Quenched free energy of a disordered mixture of dimers and trimers on a chain

Rods of two and three sites cover part of an infinite chain without overlapping. A step adds a site, with weight u if a dimer starts there, v if a trimer does, or w if it is empty. Steps are independently of type A with (u, v) = (6, 1) or B with (u, v) = (3, 3), with probabilities 2/3 and 1/3, and w = 1 throughout. Bound γ = lim ⟨ln Z⟩/N = −βf per step.

Bounds are rounded outwards (lower ones down, upper ones up), and the gaps between them come from the printed numbers.

The state is how many further sites are already covered, 0, 1 or 2. From the old state (row) to the new (column), the transfer matrices are A = [1 6 1; 1 0 0; 0 1 0] and B = [1 3 3; 1 0 0; 0 1 0].

By Jensen, averaging Z itself bounds γ from above: (2/3)A + (1/3)B = [3 15 5; 3 0 0; 0 3 0]/3 has the characteristic polynomial 3λ³ − 3λ² − 15λ − 5 and top eigenvalue 2.9129, so γ ≤ 1.0692. Multiplying each type's matrix by some c > 0 only adds ⟨ln c⟩ to γ, but can improve this annealed bound (Morita). Annealing shifts the types' frequencies to 0.702 and 0.298, and c = (6, 7) counters that. It gives [19 93 33; 19 0 0; 0 19 0]/3, with eigenvalue 18.3460, and subtracting (2/3) ln 6 + (1/3) ln 7 leaves γ ≤ 1.0663. Such weights on runs of 2, 3 and 4 steps give 1.066239, 1.066210 and 1.0661993. From below, ln Z is convex in the entries' logarithms, so each entry may be replaced by its geometric mean: [1 4.762 1.442; 1 0 0; 0 1 0] has eigenvalue 2.8491, and γ ≥ 1.0470.

End the product of matrices with the column e = (3, 1, 1), which doesn't change γ. A step M after the k steps W multiplies Z by a weighted mean of the ratios of WMe's components to We's, whatever came earlier. So the mean logarithms of the least and greatest ratio bound γ.
k = 0: Ae = (10, 3, 1): 1 to 10/3; Be = (9, 3, 1): 1 to 3. So ln 1 ≤ γ ≤ (2/3) ln(10/3) + (1/3) ln 3, or 0.000 ≤ γ ≤ 1.169.
k = 1: AAe = (29, 10, 3): 29/10 to 10/3; ABe = (28, 9, 3): 14/5 to 3; BAe = (22, 10, 3): 22/9 to 10/3; BBe = (21, 9, 3): 7/3 to 3. So (4/9) ln(29/10) + (2/9) ln(14/5) + (2/9) ln(22/9) + (1/9) ln(7/3) ≤ γ ≤ (2/3) ln(10/3) + (1/3) ln 3, or 0.994 ≤ γ ≤ 1.169.
k = 2: AAAe = (92, 29, 10): 29/10 to 10/3; AABe = (85, 28, 9): 14/5 to 3; ABAe = (85, 22, 10): 22/9 to 10/3; ABBe = (78, 21, 9): 7/3 to 3; BAAe = (68, 29, 10): 29/10 to 10/3; BABe = (64, 28, 9): 14/5 to 3; BBAe = (61, 22, 10): 22/9 to 10/3; BBBe = (57, 21, 9): 7/3 to 3. So 0.994 ≤ γ ≤ 1.169.
k = 3: AAAAe = (276, 92, 29): 29/10 to 92/29; AAABe = (262, 85, 28): 14/5 to 85/29; AABAe = (227, 85, 22): 22/9 to 85/28; AABBe = (213, 78, 21): 7/3 to 39/14; ABAAe = (252, 68, 29): 29/10 to 34/11; ABABe = (241, 64, 28): 14/5 to 32/11; ABBAe = (203, 61, 22): 22/9 to 61/21; ABBBe = (192, 57, 21): 7/3 to 19/7; BAAAe = (209, 92, 29): 29/10 to 92/29; BAABe = (196, 85, 28): 14/5 to 85/29; BABAe = (181, 85, 22): 22/9 to 85/28; BABBe = (168, 78, 21): 7/3 to 39/14; BBAAe = (185, 68, 29): 29/10 to 34/11; BBABe = (175, 64, 28): 14/5 to 32/11; BBBAe = (157, 61, 22): 22/9 to 61/21; BBBBe = (147, 57, 21): 7/3 to 19/7. So 0.994 ≤ γ ≤ 1.105.

Gaps are relative to the plain annealed bound's excess over the last row's midpoint, 0.0030.
k | sequences | γ ≥ | γ ≤ | gap | time
3 | 16 | 0.994 | 1.105 | 3700% | <0.01 s
4 | 32 | 1.046 | 1.105 | 1967% | <0.01 s
5 | 64 | 1.046 | 1.076 | 1000% | <0.01 s
6 | 128 | 1.061 | 1.076 | 500% | <0.01 s
7 | 256 | 1.0612 | 1.0688 | 253% | <0.01 s
8 | 512 | 1.0648 | 1.0687 | 130% | <0.01 s
10 | 2,048 | 1.06584 | 1.06684 | 33% | 0.01 s
12 | 8,192 | 1.06610 | 1.06636 | 8.7% | 0.04 s
14 | 32,768 | 1.066170 | 1.066238 | 2.3% | 0.2 s
16 | 131,072 | 1.066188 | 1.066206 | 0.60% | 0.7 s
18 | 524,288 | 1.0661934 | 1.0661979 | 0.15% | 3 s

The periodic chain ABA = [11 45 7; 4 9 1; 1 6 1] grows at 1.0604 per step, below γ. Long pure stretches, with eigenvalues 3.0644 and 2.5987, give 1.0649, below γ.